Two-dimensional He₂³⁺ at a bond length of 4, odd in x and z: bounding the mean distance from a nucleus from both sides by a moment bootstrap

An electron moves in the xz plane around two fixed nuclei on the z axis: A, of charge 2, at z = −2, and B, of charge 2, at z = 2. Its distances are a from A and b from B. E is the lowest level that is odd in x and z. In atomic units, without the constant Coulomb energy between A and B,
  H = −∇²/2 + V, with V = −2/a − 2/b.
Take it as known from a trial state that E ≤ −1.33607. The trial state's other means are not bounds, however. The task is to bound the mean distance from a nucleus in the exact state, without a basis set.

The configurations are |a − b| ≤ 4 ≤ a + b. Let c = (a² + b² − 16)/(2ab), the cosine of the angle between the directions to A and B. Also z = (a² − b²)/8. The lowest state is unique and has no nodes beyond those that its symmetry forces, so it is χ times a function of a and b that is symmetric in a and b, where χ = xz. As ∇²χ = 0, ∇²(χf) = χΔf, where Δf = ∇²f + 2∇χ·∇f/χ. Then
  |∇a|² = 1, |∇b|² = 1, ∇a·∇b = c, Δa = 4/(az) + 5/a, Δb = 5/b − 4/(bz).
The quantity to bound is the mean of O = a/2 + b/2. In the trial state, which comes from a large variational calculation, this mean is about 2.810 (computed).

Let ψ be the lowest state, ⟨X⟩ the mean of X with weight |ψ|², and g = ∇ ln(ψ/χ). For any function f, ⟨f(H − E)⟩ = 0, which after integrating by parts reads
  ⟨f|g|²/2 + f(V − E) − Δf/4⟩ = 0.
For any vector field Y, integrating by parts gives
  ⟨Y·g + div Y/2⟩ = 0,
where div includes the weight |χ|², so that div(h∇v) = ∇h·∇v + hΔv. Here Y and ∇f must stay bounded near the charges, have no jumps, and grow at most like a power, so that no boundary term is left. The bootstrap keeps a few of these identities, forgets that they come from a wave function, and allows any probability distribution of the configuration and of g that satisfies them. The bound is the most extreme mean of any allowed distribution. An identity that this distribution already satisfies can't improve it alone. One that it violates may not either, if other distributions tie with it. To prove a bound, add the identities with multipliers, so that f and Y become sums. Completing the square in g gives
  ⟨f(V − E) − Δf/4 + div Y/2 − |Y|²/(2f)⟩ ≤ 0, provided that f ≥ 0.
As f ≥ 0, this stays true with E raised to −1.33607. Call the function in these brackets U. Then if O + U ≥ C everywhere, ⟨O⟩ ≥ C, and if O − U ≤ C everywhere, ⟨O⟩ ≤ C. “Proved” means that this was verified rigorously for all configurations by Bernstein subdivision. Proved bounds are rounded outwards. Limits are for ε → 0⁺, and a vanishing probability can still add to a mean that is large there. The distributions are rounded, so they meet even the kept identities only to within about 3% of their terms.

Each round scans a list of 16 simple identities for single additions, taking each f with its matching Y. It also looks for groups, by adding all the identities up to some degree and, if they gain, dropping the least useful in turn. It sets aside additions that gain too little, are numerically doubtful, or would bring more than 6 new identities or 14 in all. Of the rest it keeps the one with the largest estimate of ln(old gap/new gap)/(n + 1), even if another has a better bound. Here n is the number of identities added, and the gap is to the trial state's mean of O. Any other additions shown are picked afterwards, and only if their bounds are worse and don't nearly tie. The tests on the distributions also come afterwards, and play no part in the choice.

First the lower bound. Start with (1) and (2):
  (1) f = 1: ⟨|g|²⟩/2 − 2⟨1/a⟩ − 2⟨1/b⟩ − E = 0.
  (2) Y = ∇a + ∇b: ⟨∇a·g⟩ + ⟨∇b·g⟩ + 2⟨1/(az)⟩ − 2⟨1/(bz)⟩ + 5⟨1/a⟩/2 + 5⟨1/b⟩/2 = 0.
With f = 0.09 and Y = 0.17∇a + 0.17∇b, ⟨O⟩ ≥ 2.19 is proved.

Round 1. Some of the candidate identities:
  (3) f = a²b + ab²: ⟨(a²b + ab²)|g|²⟩/2 + ⟨a²/(bz)⟩ + 2⟨a/z⟩ − ⟨b²/(az)⟩ − 2⟨b/z⟩ − 5⟨a²/b⟩/4 − ⟨a(3 + c)⟩ − 5⟨b²/a⟩/4 − ⟨b(3 + c)⟩ − 2⟨a²⟩ − 4⟨ab⟩ − 2⟨b²⟩ − E⟨a²b + ab²⟩ = 0.
  (4) Y = a²b∇b + ab²∇a: ⟨ab²∇a·g⟩ + ⟨a²b∇b·g⟩ − 2⟨a²/z⟩ + 2⟨b²/z⟩ + 3⟨a²⟩ + 3⟨b²⟩ + 2⟨abc⟩ = 0.
  (5) Y = a²b∇a + ab²∇b: ⟨a²b∇a·g⟩ + ⟨ab²∇b·g⟩ + 7⟨ab⟩ + ⟨a²c⟩/2 + ⟨b²c⟩/2 = 0.
  (6) f = a² + b²: ⟨(a² + b²)|g|²⟩/2 − 6 − 2⟨a²/b⟩ − 2⟨a⟩ − 2⟨b²/a⟩ − 2⟨b⟩ − E⟨a² + b²⟩ = 0.
  (7) Y = a²∇a + b²∇b: ⟨a²∇a·g⟩ + ⟨b²∇b·g⟩ + 2⟨a/z⟩ − 2⟨b/z⟩ + 7⟨a⟩/2 + 7⟨b⟩/2 = 0.
  (8) Y = a²∇b + b²∇a: ⟨b²∇a·g⟩ + ⟨a²∇b·g⟩ − 2⟨a²/(bz)⟩ + 2⟨b²/(az)⟩ + 5⟨a²/b⟩/2 + 5⟨b²/a⟩/2 + ⟨ac⟩ + ⟨bc⟩ = 0.
  (9) f = ab: ⟨ab|g|²⟩/2 + ⟨a/(bz)⟩ − ⟨b/(az)⟩ − 5⟨a/b⟩/4 − 5⟨b/a⟩/4 − 2⟨a⟩ − 2⟨b⟩ − ⟨c⟩/2 − E⟨ab⟩ = 0.
  (10) Y = ab∇a + ab∇b: ⟨ab∇a·g⟩ + ⟨ab∇b·g⟩ − 2⟨a/z⟩ + 2⟨b/z⟩ + ⟨a(6 + c)⟩/2 + ⟨b(6 + c)⟩/2 = 0.
Adding identities to those kept so far would give (computed):
  (3), (4) and (5): ⟨O⟩ ≥ 2.26
  (6), (7) and (8): ⟨O⟩ ≥ 2.59
  (9) and (10): no gain (meaning under about 1% of what is left to gain)
Keep (6), (7) and (8). Leaving one of them out would give, for example (computed):
  (6) and (7) alone: ⟨O⟩ ≥ 2.32
  (6) and (8) alone: ⟨O⟩ ≥ 2.52
With f = 2.96 and Y = (3 − 0.06a² + 0.06b²)∇a + (3 + 0.06a² − 0.06b²)∇b, ⟨O⟩ ≥ 2.58 is proved.

Round 2. Some of the candidate identities:
  (11) f = a + b: ⟨(a + b)|g|²⟩/2 − ⟨1/(az)⟩ + ⟨1/(bz)⟩ − 5⟨1/a⟩/4 − 5⟨1/b⟩/4 − 4 − 2⟨a/b⟩ − 2⟨b/a⟩ − E⟨a + b⟩ = 0.
  (12) Y = a∇b + b∇a: ⟨b∇a·g⟩ + ⟨a∇b·g⟩ − 2⟨a/(bz)⟩ + 2⟨b/(az)⟩ + 5⟨a/b⟩/2 + 5⟨b/a⟩/2 + ⟨c⟩ = 0.
  (13) Y = a∇a + b∇b: ⟨a∇a·g⟩ + ⟨b∇b·g⟩ + 6 = 0.
Adding identities to those kept so far would give (computed):
  (11), (12) and (13): ⟨O⟩ ≥ 2.705
  (10): ⟨O⟩ ≥ 2.603
  (13): ⟨O⟩ ≥ 2.618
Keep (11), (12) and (13). Leaving one of them out would give, for example (computed):
  (11) and (12) alone: ⟨O⟩ ≥ 2.642
  (11) and (13) alone: ⟨O⟩ ≥ 2.679
With f = 5.735 − 0.82a − 0.82b + 0.062a² + 0.062b² and Y = (4.85 − a − 0.27b + 0.074a² + 0.026b²)∇a + (4.85 − 0.27a − b + 0.026a² + 0.074b²)∇b, ⟨O⟩ ≥ 2.703 is proved.
The allowed distribution with the smallest ⟨O⟩ is about this one (computed), which no wave function has:
  probability 0.66 at a = 4.13, b = 1.51 (on the side of B), with g = −0.708∇a − 1.23∇b
  probability 0.17 at a = 4.94, b = 0.94 (on the axis, on the side of B), with g = −0.599∇a − 1.32∇b
  probability 0.17 at a = 3.5, b = 0.5 (between A and B, on the side of B), with g = −0.659∇a − 1.16∇b
  probability 0.12ε² at a = 1/ε + 4, b = 1/ε (far away, on the axis, on the side of B), with g = −0.806∇a − 0.806∇b
  probability 0.054ε at a = 4 + ε, b = ε (at B), with g = −0.59∇a − 1.21∇b

Round 3. Some of the candidate identities, tested on this distribution with E = −1.33607:
  (9) as above.
    Here the left side is 6.75 + 2.18 − 0.16 − 5.13 − 0.37 − 8.32 − 2.48 − 0.09 + 7.11 ≈ −0.51.
  (3) as above.
    Here the left side tends to +∞.
  (10) as above.
    Here the left side is −5.8 − 7.7 − 4.3 + 1.3 + 13.0 + 3.9 ≈ 0.4.
Adding identities to those kept so far would give (computed):
  (3) and (9): ⟨O⟩ ≥ 2.759
  (9) and (10): no gain
  (10): no gain
Keep (3) and (9). Leaving one of them out would give, for example (computed):
  (3) alone: ⟨O⟩ ≥ 2.712
  (9) alone: no gain
With f = 6.293 + 0.295a + 0.295b − 0.062a² − 0.5ab − 0.062b² + 0.03a²b + 0.03ab² and Y = (8.777 − 1.9a + 0.09b + 0.133a² − 0.068b²)∇a + (8.777 + 0.09a − 1.9b − 0.068a² + 0.133b²)∇b, ⟨O⟩ ≥ 2.755 is proved.

Round 4. Some of the candidate identities:
  (14) Y = a³∇b + b³∇a: ⟨b³∇a·g⟩ + ⟨a³∇b·g⟩ − 2⟨a³/(bz)⟩ + 2⟨b³/(az)⟩ + 5⟨a³/b⟩/2 + 5⟨b³/a⟩/2 + 3⟨a²c⟩/2 + 3⟨b²c⟩/2 = 0.
Adding identities to those kept so far would give (computed):
  (5): ⟨O⟩ ≥ 2.762
  (10): ⟨O⟩ ≥ 2.763
  (14): ⟨O⟩ ≥ 2.772
Keep (14). With f = 7.4775 + 0.2a + 0.2b − 0.0496a² − 0.45ab − 0.0496b² + 0.027a²b + 0.027ab² and Y = (9.78 − 1.9a − 0.3b + 0.122a² + 0.115b² − 0.016b³)∇a + (9.78 − 0.3a − 1.9b + 0.115a² + 0.122b² − 0.016a³)∇b, ⟨O⟩ ≥ 2.77 is proved.

Now the upper bound. Start with (1) and (2).
No bound is found with these alone, so the search first adds (11) and (12).
With f = −0.81 + 0.66a + 0.66b and Y = (0.7 + 0.6b)∇a + (0.7 + 0.6a)∇b, ⟨O⟩ ≤ 2.97 is proved.
The allowed distribution with the largest ⟨O⟩ is about this one (computed), which no wave function has:
  probability 0.59 at a = 5.5, b = 1.5 (on the axis, on the side of B), with g = −0.42∇a − 1.05∇b
  probability 0.41 at a = 3.57, b = 0.8 (on the side of B), with g = −0.569∇a − 1.37∇b

Round 1. Some of the candidate identities, tested on this distribution with E = −1.33607:
  (6) as above.
    Here the left side is 24.8 − 6.0 − 36.9 − 9.4 − 0.6 − 2.4 + 33.0 ≈ 2.5.
  (8) as above.
    Here the left side is −1.9 − 32.0 − 15.4 + 0.2 + 46.1 + 0.8 + 2.6 + 0.7 ≈ 1.1.
  (7) as above.
    Here the left side is −25.9 − 2.2 + 3.8 − 0.9 + 16.5 + 4.2 ≈ −4.5.
  (9) as above.
    Here the left side is 6.13 + 1.83 − 0.11 − 4.99 − 0.32 − 9.42 − 2.43 − 0.20 + 8.07 ≈ −1.44.
  (10) as above.
    Here the left side is −7.1 − 8.5 − 3.8 + 0.9 + 15.4 + 4.0 ≈ 0.9.
  (13) as above.
    Here the left side is −4.68 − 1.66 + 6.00 ≈ −0.34.
  (3) as above.
    Here the left side is 40.6 + 7.7 + 3.8 − 0.1 − 0.9 − 23.0 − 16.7 − 0.4 − 4.4 − 46.1 − 24.2 − 3.2 + 52.4 ≈ −14.5.
  (4) as above.
    Here the left side is −10.7 − 44.0 − 17.1 + 1.1 + 69.2 + 4.8 + 8.7 ≈ 12.0.
  (5) as above.
    Here the left side is −39.1 − 11.8 + 42.3 + 7.7 + 0.6 ≈ −0.3.
Adding identities to those kept so far would give (computed):
  (6), (7) and (8): ⟨O⟩ ≤ 2.846
  (9) and (10): no gain
  (13): ⟨O⟩ ≤ 2.947
  (3), (4) and (5): ⟨O⟩ ≤ 2.863
Keep (6), (7) and (8). Leaving one of them out would give, for example (computed):
  (6) and (7) alone: ⟨O⟩ ≤ 2.933
  (6) and (8) alone: ⟨O⟩ ≤ 2.881
With f = 0.128 + 0.367a + 0.367b + 0.089a² + 0.089b² and Y = (1.187 + 0.3b + 0.03a² + 0.114b²)∇a + (1.187 + 0.3a + 0.114a² + 0.03b²)∇b, ⟨O⟩ ≤ 2.848 is proved.
The allowed distribution with the largest ⟨O⟩ is about this one (computed), which no wave function has:
  probability 0.733 at a = 3.97, b = 1.3 (on the side of B), with g = −0.62∇a − 1.17∇b
  probability 0.22 at a = 5.75, b = 1.75 (on the axis, on the side of B), with g = −0.501∇a − 1.11∇b
  probability 0.047 at a = 3.7, b = 0.3 (between A and B, on the side of B), with g = −0.602∇a − 1.37∇b
  probability 0.086ε at a = 4 + ε, b = ε (at B), with g = −0.552∇a − 1.39∇b
  probability 0.046ε² at a = 1/ε + 4, b = 1/ε (far away, on the axis, on the side of B), with g = −0.809∇a − 0.809∇b

Round 2. Some of the candidate identities, tested on this distribution with E = −1.33607:
  (10) as above.
    Here the left side is −6.6 − 8.4 − 4.2 + 1.3 + 13.8 + 4.3 ≈ 0.2.
  (13) as above.
    Here the left side is −4.19 − 1.83 + 6.00 ≈ −0.02.
  (15) f = a³ + b³: ⟨(a³ + b³)|g|²⟩/2 − 3⟨a/z⟩ + 3⟨b/z⟩ − 21⟨a⟩/4 − 21⟨b⟩/4 − 2⟨a³/b⟩ − 2⟨a²⟩ − 2⟨b³/a⟩ − 2⟨b²⟩ − E⟨a³ + b³⟩ = 0.
    Here the left side tends to +∞.
  (14) as above.
    Here the left side tends to −∞.
  (16) Y = a³∇a + b³∇b: ⟨a³∇a·g⟩ + ⟨b³∇b·g⟩ + 2⟨a²/z⟩ − 2⟨b²/z⟩ + 4⟨a²⟩ + 4⟨b²⟩ = 0.
    Here the left side tends to −∞.
Adding identities to those kept so far would give (computed):
  (10): ⟨O⟩ ≤ 2.839
  (13): ⟨O⟩ ≤ 2.837
  (14), (15) and (16): ⟨O⟩ ≤ 2.821
Keep (14), (15) and (16). Leaving one of them out would give, for example (computed):
  (15) and (16) alone: ⟨O⟩ ≤ 2.825
  (14) and (15) alone: ⟨O⟩ ≤ 2.823
With f = −0.6661 + 0.3777a + 0.3777b + 0.08a² + 0.08b² + 0.006a³ + 0.006b³ and Y = (0.367 + 0.32b + 0.088a² + 0.07b² − 0.004a³ + 0.012b³)∇a + (0.367 + 0.32a + 0.07a² + 0.088b² + 0.012a³ − 0.004b³)∇b, ⟨O⟩ ≤ 2.8218 is proved.
The allowed distribution with the largest ⟨O⟩ is about this one (computed), which no wave function has:
  probability 0.437 at a = 3.79, b = 0.85 (on the side of B), with g = −0.664∇a − 1.26∇b
  probability 0.23 at a = 3.85, b = 1.64 (on the side of B), with g = −0.695∇a − 1.11∇b
  probability 0.21 at a = 5.3, b = 2.3 (on the side of B), with g = −0.598∇a − 1.07∇b
  probability 0.072 at a = 5.54, b = 1.54 (on the axis, on the side of B), with g = −0.543∇a − 1.15∇b
  probability 0.051 at a = 4.3, b = 0.3 (on the axis, on the side of B), with g = −0.586∇a − 1.32∇b

Round 3. Some of the candidate identities, tested on this distribution with E = −1.33607:
  (9) as above.
    Here the left side is 6.73 + 2.06 − 0.16 − 4.95 − 0.39 − 8.55 − 2.72 − 0.12 + 8.15 ≈ 0.05.
  (10) as above.
    Here the left side is −6.5 − 8.4 − 4.3 + 1.3 + 13.5 + 4.3 ≈ −0.1.
  (3) as above.
    Here the left side is 43.7 + 8.4 + 4.3 − 0.2 − 1.3 − 20.8 − 14.1 − 0.6 − 4.5 − 37.5 − 24.4 − 4.4 + 51.6 ≈ 0.2.
  (4) as above.
    Here the left side is −12.2 − 39.5 − 18.1 + 2.1 + 56.2 + 6.7 + 5.0 ≈ 0.2.
  (5) as above.
    Here the left side is −32.0 − 14.7 + 42.7 + 3.4 + 0.5 ≈ −0.1.
  (13) as above.
    Here the left side is −4.14 − 1.82 + 6.00 ≈ 0.04.
Adding identities to those kept so far would give (computed):
  (3), (4) and (5): ⟨O⟩ ≤ 2.8197
  (13): ⟨O⟩ ≤ 2.8205
  (9), (10) and (13): ⟨O⟩ ≤ 2.8187
Keep (9), (10) and (13). Leaving one of them out would give, for example (computed):
  (9) and (10) alone: ⟨O⟩ ≤ 2.8205
  (10) and (13) alone: ⟨O⟩ ≤ 2.8199
  (9) and (13) alone: ⟨O⟩ ≤ 2.8196
With f = 0.5007 − 0.245a − 0.245b + 0.126a² + 0.105ab + 0.126b² + 0.007a³ + 0.007b³ and Y = (0.919 − 0.5a − 0.234b + 0.1855a² + 0.08ab + 0.12b² − 0.01a³ + 0.013b³)∇a + (0.919 − 0.234a − 0.5b + 0.12a² + 0.08ab + 0.1855b² + 0.013a³ − 0.01b³)∇b, ⟨O⟩ ≤ 2.8191 is proved.
The allowed distribution with the largest ⟨O⟩ is about this one (computed), which no wave function has:
  probability 0.355 at a = 3.98, b = 0.81 (on the side of B), with g = −0.635∇a − 1.22∇b
  probability 0.29 at a = 3.54, b = 1.48 (on the side of B), with g = −0.701∇a − 1.11∇b
  probability 0.22 at a = 5.3, b = 2.4 (on the side of B), with g = −0.62∇a − 1.07∇b
  probability 0.12 at a = 5.03, b = 1.06 (on the side of B), with g = −0.567∇a − 1.19∇b
  probability 0.015 at a = 3.85, b = 0.15 (between A and B, on the side of B), with g = −0.641∇a − 1.36∇b

Round 4. Some of the candidate identities, tested on this distribution with E = −1.33607:
  (4) as above.
    Here the left side is −12.3 − 39.2 − 18.2 + 2.2 + 56.1 + 6.8 + 5.0 ≈ 0.4.
  (5) as above.
    Here the left side is −32.2 − 14.8 + 42.8 + 3.5 + 0.5 ≈ −0.2.
Adding identities to those kept so far would give (computed):
  (4): ⟨O⟩ ≤ 2.8161
  (5): ⟨O⟩ ≤ 2.8186
Keep (4). With f = 0.0316 − 0.2297a − 0.2297b + 0.09a² + 0.15ab + 0.09b² + 0.009a³ + 0.009b³ and Y = (0.1002 − 0.25a − 0.198b + 0.129a² + 0.07ab + 0.097b² − 0.006a³ + 0.006ab² + 0.013b³)∇a + (0.1002 − 0.198a − 0.25b + 0.097a² + 0.07ab + 0.129b² + 0.013a³ + 0.006a²b − 0.006b³)∇b, ⟨O⟩ ≤ 2.8165 is proved.

Together, 2.77 ≤ ⟨O⟩ ≤ 2.8165.